The one-dimensional soft-Coulomb model of [He–H–He]⁺

Four electrons on a continuous line repel by w(r) = 1/√(r² + 1), in atomic units. Fixed nuclei of charges 2, 1 and 2 at x = −3.5, −0.5 and 3.5 attract each with v(x) = −2/√((x + 3.5)² + 1) − 1/√((x + 0.5)² + 1) − 2/√((x − 3.5)² + 1). E is the lowest singlet, and E′ the lowest triplet. Nuclear repulsion is not included.

Bounds, including those on v, orbital energies and Onsager's cost, are rounded outwards (lower ones down, upper ones up). Gaps and the percentage recovered come from the printed numbers.

Cutting the line at ±13 with Neumann conditions can only lower E, and v ≥ −0.411 outside. With one, two, three or four electrons out there, their repulsion dropped and the rest bounded as below, the energy is at least −5.349 − 0.411 = −5.760, −4.020 − 2 × 0.411 = −4.842, −2.146 − 3 × 0.411 = −3.379 or −4 × 0.411 = −1.644. So a lower bound for |x| < 13 holds on the whole line, up to −5.760.

At the nuclei, v(−3.5) = −2 − 1/√10 − 2/√50 = −2.599, v(−0.5) = −2/√10 − 1 − 2/√17 = −2.118 and v(3.5) = −2/√50 − 1/√17 − 2 = −2.525. Inside the cuts, orbitals 1 to 6 have energies of at least −2.146, −2.040, −1.775, −1.414, −1.182, −0.931. Dropping w gives E ≥ −2 × 2.146 − 2 × 2.040 = −8.372.

Onsager: w is positive definite, so the four electrons with countercharges 1.3, 0.8 and 1.4 at −3.5, −0.5 and 3.5 have energy ≥ 0, self-terms included. In place of their repulsion, v becomes −0.7/√((x + 3.5)² + 1) − 0.2/√((x + 0.5)² + 1) − 0.6/√((x − 3.5)² + 1), at a cost of ½(4 + 1.3² + 0.8² + 1.4²)w(0) + 1.04w(3) + 1.12w(4) + 1.82w(7) ≤ 5.003. The new levels inside the cuts give E ≥ −2 × 0.613 − 2 × 0.528 − 5.003 = −7.285, recovering 53% of w's effect (about 2.05).

A preliminary trial state gives E ≤ −6.32. Bazley's inequality w ≥ P[P(w + c)⁻¹P]⁻¹P − c holds for any projection P and shift c > 0. If P keeps the orbital products with energy under the cutoff −6.32 + 6c, all others stay at or above −6.32, and a finite matrix gives the bound. Projected singly, the pairs in the orbitals (1,1,2,2), even or odd under exchange, would trade means for harmonic means:
pair | number | ⟨w⟩ | 1/⟨1/(w + 0.02)⟩ − 0.02
(1,1) even | 1 | 0.694 | 0.593
(1,2) odd | 3 | 0.183 − 0.011 ≈ 0.172 | 0.162
(1,2) even | 1 | 0.183 + 0.011 ≈ 0.194 | 0.167
(2,2) even | 1 | 0.713 | 0.596
First order is about −8.372 + 0.694 + 3 × 0.172 + 0.194 + 0.713 ≈ −6.255. The cutoff −6.2 keeps 101 singlets and gives −6.344. The best trial state's main configurations in the first eight orbitals have these uncertified weights.
orbitals | energy | in that matrix's lowest state | in the best trial state
(1,1,2,2) | −2 × 2.146 − 2 × 2.040 = −8.372 | 0.9347 | 0.9236
(1,1,2,6) | −2 × 2.146 − 2.040 − 0.931 = −7.263 | 0.0097 | 0.0115
(2,2,3,3) | −2 × 2.040 − 2 × 1.775 = −7.630 | 0.0104 | 0.0114
(1,2,2,5) | −2.146 − 2 × 2.040 − 1.182 = −7.408 | 0.0106 | 0.0112
(1,1,2,5) | −2 × 2.146 − 2.040 − 1.182 = −7.514 | 0.0058 | 0.0060
(1,2,2,6) | −2.146 − 2 × 2.040 − 0.931 = −7.157 | 0.0036 | 0.0042
(2,2,3,4) | −2 × 2.040 − 1.775 − 1.414 = −7.269 | 0.0033 | 0.0039
all others | – | 0.0219 | 0.0282

Rayleigh–Ritz with walls at ±13 gives upper bounds, and gaps are relative to w's effect, 2.05.
c | cutoff | Neumann states | lower | upper | gap | time
0.02 | −6.2 | 101 | −6.344 | −6.321 | 1.1% | 60 ms
0.15 | −5.42 | 311 | −6.3334 | −6.3246 | 0.43% | 0.14 s
0.3 | −4.52 | 864 | −6.3294 | −6.3257 | 0.18% | 0.44 s
At the fixed cutoff −5.42, c = 0.0075 gives −6.3363, c = 0.075 gives −6.3347, c = 0.15 gives −6.3334 and c = 0.165 gives only the omitted states' −5.42 − 6 × 0.165 = −6.41. Altogether −6.3294 ≤ E ≤ −6.3257.

The same method encloses the other state.
state | bound without w (inside the cuts) | main orbitals and weight | lower | upper | minus E
lowest triplet | −8.107 | (1,1,2,3), 78% | −6.1019 | −6.0988 | [0.2238, 0.2306]

Moving the three nuclei gives:
spacings | nuclear repulsion | that plus E | E′ − E
2, 3 | 2w(2) + 2w(3) + 4w(5) = 2.3113 | [−4.7130, −4.7094] | [0.3154, 0.3248]
2.5, 3.5 | 2w(2.5) + 2w(3.5) + 4w(6) = 1.9498 | [−4.6902, −4.6841] | [0.2652, 0.2767]
3, 4 | 2w(3) + 2w(4) + 4w(7) = 1.68321 | [−4.6462, −4.6424] | [0.2238, 0.2306]
3.5, 4.5 | 2w(3.5) + 2w(4.5) + 4w(8) = 1.4794 | [−4.6068, −4.6000] | [0.1816, 0.1959]
4.5, 5.5 | 2w(4.5) + 2w(5.5) + 4w(10) = 1.1896 | [−4.5452, −4.5373] | [0.1218, 0.1376]
The total rises at each step outwards.